Casimir inequalities for a spin-1 Heisenberg strip with three sites, three triangles and four squares per cell

Each cell n ∈ ℤ has spins aₙ, bₙ and cₙ of length 1 (ħ = 1), and

H = Σₙ [aₙ·bₙ + bₙ·cₙ + aₙ·cₙ + aₙ·aₙ₊₁ + cₙ·cₙ₊₁ + bₙ·aₙ₊₁ + cₙ·bₙ₊₁].

Bound the ground-state energy per cell, e, in exact rationals by adding angular momenta.

Bounds and percentage ranges are rounded outwards (lower ends down, upper ends up), but a fraction's decimal after ≈ is rounded to the nearest. The gap and percentages come from the printed bounds.

Averaged over n, let x = ⟨aₙ·bₙ + bₙ·cₙ⟩/2, y = ⟨aₙ·cₙ⟩, z = ⟨aₙ·aₙ₊₁ + cₙ·cₙ₊₁⟩/2 and u = ⟨bₙ·aₙ₊₁ + cₙ·bₙ₊₁⟩/2, so that e = 2x + y + 2z + 2u. A block here is two groups of spins, with one coupling inside each and one between them. The pairs in a group of total length A add up to [A(A + 1) − Σs(s + 1)]/2, and groups of lengths A ≥ B have a scalar product in [−B(A + 1), AB]. A block's lowest level, averaged over its images under the lattice's symmetries, is a linear inequality on the means, and a linear program combines these.

Single bonds give x ≥ −2, y ≥ −2, z ≥ −2 and u ≥ −2, so e ≥ −4 − 2 − 4 − 4 = −14.

Blocks of three spins:
- With a₁ + c₁ of length 0, 1 or 2, b₁·(a₁ + c₁) + 2 a₁·c₁ is at least 0 − 4 = −4, −2 − 2 = −4 or −3 + 2 = −1, so x + y ≥ −2 (the last optimum had −4).
- With a₁ + b₁ of length 0, 1 or 2, 2 a₂·(a₁ + b₁) + a₁·b₁ is at least 0 − 2 = −2, −4 − 1 = −5 or −6 + 1 = −5, so x + 2z + 2u ≥ −5 (was −10).
Then e = (x + y) + (x + 2z + 2u) ≥ −2 − 5 = −7. An optimal point is x = −1/5, y = −9/5, z = −6/5, u = −6/5.

Blocks of four spins:
- With a₁ + b₁ of length 0, 1 or 2, 2 (a₁ + b₁)·(c₁ + a₂) + 3 a₁·b₁ is at least 0 − 6 = −6, −6 − 3 = −9 or −12 + 3 = −9, so 5x + 2y + 2z + 2u ≥ −9 (was −47/5).
- a₂·(a₁ + b₁ + c₂) ≥ −1×(3 + 1), so y + z + u ≥ −4 (was −21/5).
Then e = (3/10)(5x + 2y + 2z + 2u) + (1/2)(x + 2z + 2u) + (2/5)(y + z + u) ≥ −27/10 − 5/2 − 8/5 = −34/5 = −6.8. An optimal point is x = −1/5, y = −8/5, z = −6/5, u = −6/5. Such blocks of five or six gain nothing in x, y, z and u alone.

Bring in the uncoupled p = ⟨cₙ·aₙ₊₁⟩ and q = ⟨cₙ·aₙ₊₂⟩, which must cancel in the end:
- With b₁ + c₁ + a₂ of length 0, 1, 2 or 3, 2 a₁·(b₁ + c₁ + a₂) + b₁·c₁ + b₁·a₂ + c₁·a₂ is at least 0 − 3 = −3, −4 − 2 = −6, −6 + 0 = −6 or −8 + 3 = −5, so 3x + 2y + 2z + u + p ≥ −6.
- With c₁ + a₂ + c₂ + a₃ of length 0, 1, 2, 3 or 4, 2 b₂·(c₁ + a₂ + c₂ + a₃) + c₁·a₂ + c₁·c₂ + c₁·a₃ + a₂·c₂ + a₂·a₃ + c₂·a₃ is at least −4, −7, −7, −6 or −4, so 4x + y + 2z + 4u + 2p + q ≥ −7.
- With b₁ + a₂ of length 0, 1 or 2, −c₁·(b₁ + a₂) + b₁·a₂ is at least 0 − 2 = −2, −1 − 1 = −2 or −2 + 1 = −1, so −x + u − p ≥ −2.
- a₂·(a₁ + b₁ + c₂ + a₃) ≥ −1×(4 + 1), so y + 2z + u ≥ −5 (was −26/5).
- With a₂ + a₃ of length 0, 1 or 2, −c₁·(a₂ + a₃) + a₂·a₃ is at least 0 − 2 = −2, −1 − 1 = −2 or −2 + 1 = −1, so z − p − q ≥ −2.
- c₁·a₂ ≤ 1×1, so p ≤ 1.
Then e = (3/16)(3x + 2y + 2z + u + p) + (3/8)(4x + y + 2z + 4u + 2p + q) + (1/16)(−x + u − p) + (1/4)(y + 2z + u) + (3/8)(z − p − q) − (1/2)p ≥ −9/8 − 21/8 − 1/8 − 5/4 − 3/4 − 1/2 = −51/8 = −6.375. An optimal point is x = −1/8, y = −13/8, z = −9/8, u = −9/8, p = 1, q = −1/8.

Bring in the uncoupled r = ⟨aₙ·cₙ₊₁⟩ and t = ⟨aₙ·aₙ₊₂ + cₙ·cₙ₊₂⟩/2, which must cancel in the end:
- With a₁ + c₁ + c₂ of length 0, 1, 2 or 3, −a₃·(a₁ + c₁ + c₂) + a₁·c₁ + a₁·c₂ + c₁·c₂ is at least 0 − 3 = −3, −1 − 2 = −3, −2 + 0 = −2 or −3 + 3 = 0, so y + z − p − q + r − t ≥ −3.
- With a₁ + c₂ + a₃ of length 0, 1, 2 or 3, 3 a₂·(a₁ + c₂ + a₃) + a₁·c₂ + a₁·a₃ + c₂·a₃ is at least 0 − 3 = −3, −6 − 2 = −8, −9 + 0 = −9 or −12 + 3 = −9, so 3y + 6z + p + r + t ≥ −9.
- With a₁ + a₃ of length 0, 1 or 2, −2 c₂·(a₁ + a₃) + a₁·a₃ is at least 0 − 2 = −2, −2 − 1 = −3 or −4 + 1 = −3, so −2p − 2r + t ≥ −3.
Then e = (1/2)(4x + y + 2z + 4u + 2p + q) + (1/4)(y + z − p − q + r − t) + (1/12)(3y + 6z + p + r + t) + (1/4)(z − p − q) − (1/4)p + (1/6)(−2p − 2r + t) ≥ −7/2 − 3/4 − 3/4 − 1/2 − 1/4 − 1/2 = −25/4 = −6.25. An optimal point is x = −3/16, y = −3/2, z = −1, u = −19/16, p = 1, q = 0, r = 1/2, t = 0.

All two-group blocks of up to six among seven consecutive spins (ordered a₁, b₁, c₁, a₂, …), with 12 unknowns, give e ≥ −5.7266 from 11 inequalities, a separate certificate that is not printed. The uncoupled p, q, r and t were picked with hindsight, by trying subsets of the means in this program's certificate.

From above, take products of blocks in which two groups at full length are coupled to their least total spin. The projection theorem gives the moments, and a bond between blocks has their product. Periods of 1, 2 and 3 cells were searched.
- Single spins, repeated every two cells: point a₁, b₁, c₂ up and c₁, a₂, b₂ down. Then x = (2×1 − 2×1)/4 = 0, y = −1, z = −1 and u = (−2×1 + 2×1)/4 = 0, so e ≤ −3.
- Pairs, repeated every three cells: couple a₃ with c₃ to a singlet, so that ⟨a₃·c₃⟩ = −2; point a₁, b₁, b₂, c₂ up and c₁, a₂, b₃ down. Then x = (2×1 − 2×1 + 2×0)/6 = 0, y = (−2×1 − 2)/3 = −4/3, z = (−2×1 + 4×0)/6 = −1/3 and u = (−4×1 + 2×0)/6 = −2/3, so e ≤ −10/3 ≈ −3.3333.
- Up to four spins, repeated every two cells: couple b₁ + c₂ (spin 2) with c₁ + a₂ (spin 2) to a singlet, so that, for example, ⟨b₁·c₁⟩ = −3/2; couple b₂ with a₃ to a singlet, so that ⟨b₂·a₃⟩ = −2. Then x = (3×0 − 3/2)/4 = −3/8, y = (0 − 3/2)/2 = −3/4, z = (3×0 − 3/2)/4 = −3/8 and u = (−3/2 − 2 + 2×0)/4 = −7/8, so e ≤ −4.

Numerically, weighted clusters of 8 spins certify e ≥ −5.321 (0.2 s for the best cluster tried), and a matrix-product state of bond dimension 32 certifies e ≤ −5.109 (3 s). The gap between the rational bounds −5.7266 (from all two-group blocks) and −4 is 1.73, about 34% of |e| ≈ 5.109. By the numerical bounds, the rational lower bound's own error is 23 to 36% of that gap.

The matrix-product state has x = −0.380, y = −1.096, z = −0.671, u = −0.956, p = 0.831, q = −0.105, r = 0.387 and t = 0.076 (uncertified). Its excess over −25/4 is the sum of each inequality's slack times its multiplier:

inequality | slack | multiplier | product
4x + y + 2z + 4u + 2p + q ≥ −7 | 0.775 | 1/2 | 0.388
y + z − p − q + r − t ≥ −3 | 0.818 | 1/4 | 0.205
3y + 6z + p + r + t ≥ −9 | 2.980 | 1/12 | 0.248
z − p − q ≥ −2 | 0.603 | 1/4 | 0.151
p ≤ 1 | 0.169 | 1/4 | 0.042
−2p − 2r + t ≥ −3 | 0.640 | 1/6 | 0.107

These products, from the rounded means, add up to 1.141.

With coupling J on the u bonds, e = 2x + y + 2z + 2Ju. Keep to coupled pairs. Other blocks then matter too, and give z ≥ −3/2, 4x + y ≥ −5, y + 2z ≥ −4, x + 2z + u ≥ −4, x + z + 2u ≥ −4, y + u ≥ −3 and u ≥ −3/2.

J | optimal x, y, z, u | e ≥
0 to 2/5 | −1, −1, −3/2, 1/2 | −6 + J
2/5 to 1/2 | −2/3, −1, −3/2, −1/3 | −16/3 − (2/3)J
1/2 to 5/6 | −1/3, −4/3, −4/3, −1 | −14/3 − 2J
5/6 to 5/2 | −1/5, −8/5, −1, −7/5 | −4 − (14/5)J
5/2 to 4 | −1/3, −3/2, −2/3, −3/2 | −7/2 − 3J